Casimir bounds for spins 1/2 on an open chain of 12

All 12 sites have spin s = 1/2. H = Σ J Sᵢ·Sⱼ over 11 bonds:
J = 3 on 1–2, 2–3, 3–4, 5–6, 7–8, 9–10, 10–11, 11–12
J = 1 on 4–5, 8–9
J = −1 on 6–7
Bound E₀, the lowest of its 4096 energies, by splitting H into solvable pieces.

Bounds are rounded outwards (lower ones down, upper ones up). Gaps, the slack and its shares come from the printed numbers.

If H is a sum of pieces, E₀ is at least the sum of their lowest eigenvalues. S(A) sums the spins on the sites A, so S(A)² = Σ s(s+1) + 2Σ Sᵢ·Sⱼ. Two such spins of sizes a and b, coupled to c (written a ⊗ b → c), have S(A)·S(B) = [c(c+1) − a(a+1) − b(b+1)]/2. Images are under (1 12)(2 11)(3 10)(4 9)(5 8)(6 7).

Minimizing each bond, E₀ ≥ −8×3×(1/2)×(1/2 + 1) − 2×(1/2)×(1/2 + 1) − (1/2)×(1/2) = −19.75. That would need S₂·S(1,3) = −2×0.75 = −1.5, below its minimum −1.

A star is a site with some of its neighbours. A linear program shares the couplings among stars:
  3 S₂·S(1,3) ≥ −3×(1/2)×(1 + 1) = −3; likewise S₁₁·S(10,12)
  S₅·S(4,6) ≥ −(1/2)×(1 + 1) = −1; likewise S₈·S(7,9)
  3 S₃·S₄ ≥ −3×(1/2)×(1/2 + 1) = −2.25; likewise S₉·S₁₀
  2 S₅·S₆ ≥ −2×(1/2)×(1/2 + 1) = −1.5; likewise S₇·S₈
  −S₆·S₇ ≥ −(1/2)×(1/2) = −0.25
Pairs in several pieces get their full J: 2 + 1 = 3 on 5–6 (and pairs equivalent by symmetry). So E₀ ≥ −2×3 − 2×1 − 2×2.25 − 2×1.5 − 0.25 = −15.75.

Any state's mean energy bounds E₀ from above. A collinear state with 2, 4, 6, 7, 9, 11 down satisfies every bond and gives −8×0.75 − 3×0.25 = −6.75. In a coupled state Sᵢ acts as gᵢS(A) (projection theorem), with g = 1 at first. Joining A to B adds the energy K times the product S(A)·S(B), where K = Σ J gᵢgⱼ over the bonds between them:
  S₇ with S₈, 1/2 ⊗ 1/2 → 0: product (0 − 0.75 − 0.75)/2 = −0.75, K = 3, energy −2.25.
  S₃ with S₄, 1/2 ⊗ 1/2 → 0: product (0 − 0.75 − 0.75)/2 = −0.75, K = 3, energy −2.25.
  S₁ with S₂, 1/2 ⊗ 1/2 → 0: product (0 − 0.75 − 0.75)/2 = −0.75, K = 3, energy −2.25.
  S₅ with S₆, 1/2 ⊗ 1/2 → 0: product (0 − 0.75 − 0.75)/2 = −0.75, K = 3, energy −2.25.
  S₁₁ with S₁₂, 1/2 ⊗ 1/2 → 0: product (0 − 0.75 − 0.75)/2 = −0.75, K = 3, energy −2.25.
  S₉ with S₁₀, 1/2 ⊗ 1/2 → 0: product (0 − 0.75 − 0.75)/2 = −0.75, K = 3, energy −2.25.
So E₀ ≤ −6×2.25 = −13.5, with S = 0.

method | certified E₀ | relative gap to −14.29905
11 bonds | ≥ −19.750 | 38%
+ 10 stars | ≥ −15.750 | 10%
+ mixtures of S(A)², S(B)², S(A)·S(B) on pairs, ≤ 6 connected sites, stars or bicliques (<0.1 s) | ≥ −15.750 | 10%
SDP, ⟨O†O⟩ ≥ 0 for O linear in the spins (36 moments, <0.1 s) | ≥ −20.251 | 42%
SDP, O quadratic (801 moments, 0.6 s) | ≥ −14.29907 | <0.001%
collinear | ≤ −6.750 | 53%
coupled | ≤ −13.500 | 5.6%
diagonalization (blocks ≤ 297, <0.1 s) | −14.29906 to −14.29905 | 0

Uncertified ⟨Sᵢ·Sⱼ⟩, averaged over images, in the ground state (coupled state in brackets): −0.682 (−0.750) on 1–2, −0.252 (0.000) on 2–3, −0.676 (−0.750) on 3–4, −0.077 (0.000) on 4–5, −0.738 (−0.750) on 5–6, 0.056 (0.000) on 6–7. The last split's slack, −14.29905 + 15.75 = 1.45095, divides among its pieces by how far their means in that state (from unrounded correlations) exceed their minima:
piece | mean | minimum | share with images
3 S₃·S₄ | −2.028 | −2.25 | 31%
3 S₂·S(1,3) | −2.802 | −3 | 27%
S₅·S(4,6) | −0.815 | −1 | 26%
−S₆·S₇ | −0.056 | −0.25 | 13%
2 S₅·S₆ | −1.476 | −1.5 | 3%

Diagonalization finds S = 0 for the ground state. It puts other total spins, led by 1, above −12.398, so at least 1.90105 higher.